A stack of three layers of electrons and holes

Fermions with the Coulomb interaction fill parallel planes, each with density 1/(πr_s²) and a neutralizing background in that plane, with no tunnelling. In Hartree units, we bound the ground-state energy per particle, ε, for d = 0.8, 2 and 4.

Layer | Height z | Charge | r_s | Flavours | Principal masses
1 | 0 | −1 | 3 | 6 | 1, 2
2 | d | −1 | 1.5 | 4 | 1
3 | 2d | 1 | 2 | 6 | 1

Bounds on ε are rounded outwards (lower ones down, upper ones up). Gaps and the trial's gain come from the printed numbers.

A layer with ν flavours has kinetic energy at least t = 1/(ν m r_s²), and its Fermi sea has the exchange energy −8/(3π√ν r_s), with m the masses' geometric mean and exchange reduced by the ellipse. From above, each layer is independently a sea, a polarized sea or a crystal (a polarized determinant of Gaussians on a triangular lattice). Let x be its share of the particles.

Layer | Share x | t | Exchange | Best state | Kinetic | Potential
1 | 4/29 | 0.0131 | −0.115 | polarized | 0.0786 | −0.2808
2 | 16/29 | 0.1111 | −0.283 | sea | 0.1111 | −0.2829
3 | 9/29 | 0.0417 | −0.173 | polarized | 0.2500 | −0.4244
So Σxt = 0.0760 and ε ≤ −0.176.

From below (Onsager, Lieb–Narnhofer), smear each charge of layer i, and its background, over a ball of radius Rᵢ, and let zᵢⱼ be the layers' distances. By Newton's theorem that can only lower repulsion, and leaves attraction alone if Rᵢ + Rⱼ ≤ zᵢⱼ. The smeared energy is positive, once the self-energies 3x/(5R) are added. A sheet's potential is −2πn|z|, so unsmearing the backgrounds costs xᵢ⟨|zᵢⱼ + h − h′| − zᵢⱼ⟩/r_s,j² for each ordered pair of layers, h and h′ being heights in their balls. Within a layer that's 18xR/(35r_s²). For hollow shells 3/5 and 18/35 become 1/2 and 2/3.

d = 0.8 | 1 | 2 | 3
R | 1.25 | 0.45 | 0.35
R/r_s | 0.42 | 0.30 | 0.18
self-energy | 0.0662 | 0.7356 | 0.5320
own background | 0.0099 | 0.0567 | 0.0140
Opposite charges about touch for 1–3 (1.25 + 0.35 ≤ 1.6) and 2–3 (0.45 + 0.35 ≤ 0.8). The overlap 1–2 (1.25 + 0.45 > 0.8) costs 0.0050. So ε ≥ 0.0760 − 1.3338 − 0.0806 − 0.0050, which certifies −1.344.

d = 2 | 1 | 2 | 3
R | 2.35 | 1.05 | 0.95
R/r_s | 0.78 | 0.70 | 0.48
self-energy | 0.0352 | 0.3153 | 0.1960
own background | 0.0185 | 0.1324 | 0.0379
Opposite charges about touch for 2–3 (1.05 + 0.95 ≤ 2). The overlap 1–2 (2.35 + 1.05 > 2) costs 0.0028. So ε ≥ 0.0760 − 0.5465 − 0.1888 − 0.0028, which certifies −0.663.

d = 4 | 1 | 2 | 3
R | 3.18 | 1.62 | 2.16
R/r_s | 1.1 | 1.1 | 1.1
self-energy | 0.0260 | 0.2043 | 0.0862
own background | 0.0251 | 0.2043 | 0.0862
The overlap 1–2 costs less than 0.0001. So ε ≥ 0.0760 − 0.3165 − 0.3156 − 0.0001, which certifies −0.557.

ε ≥ | d = 0.8 | d = 2 | d = 4
equal shells | −1.265 (R = 0.4) | −0.650 (R = 1) | −0.596 (R = 1.49)
unequal shells | −1.154 | −0.630 | −0.581
unequal balls | −1.344 | −0.663 | −0.557
best gap/0.252, the trial's gain over Σxt | 388% | 180% | 151%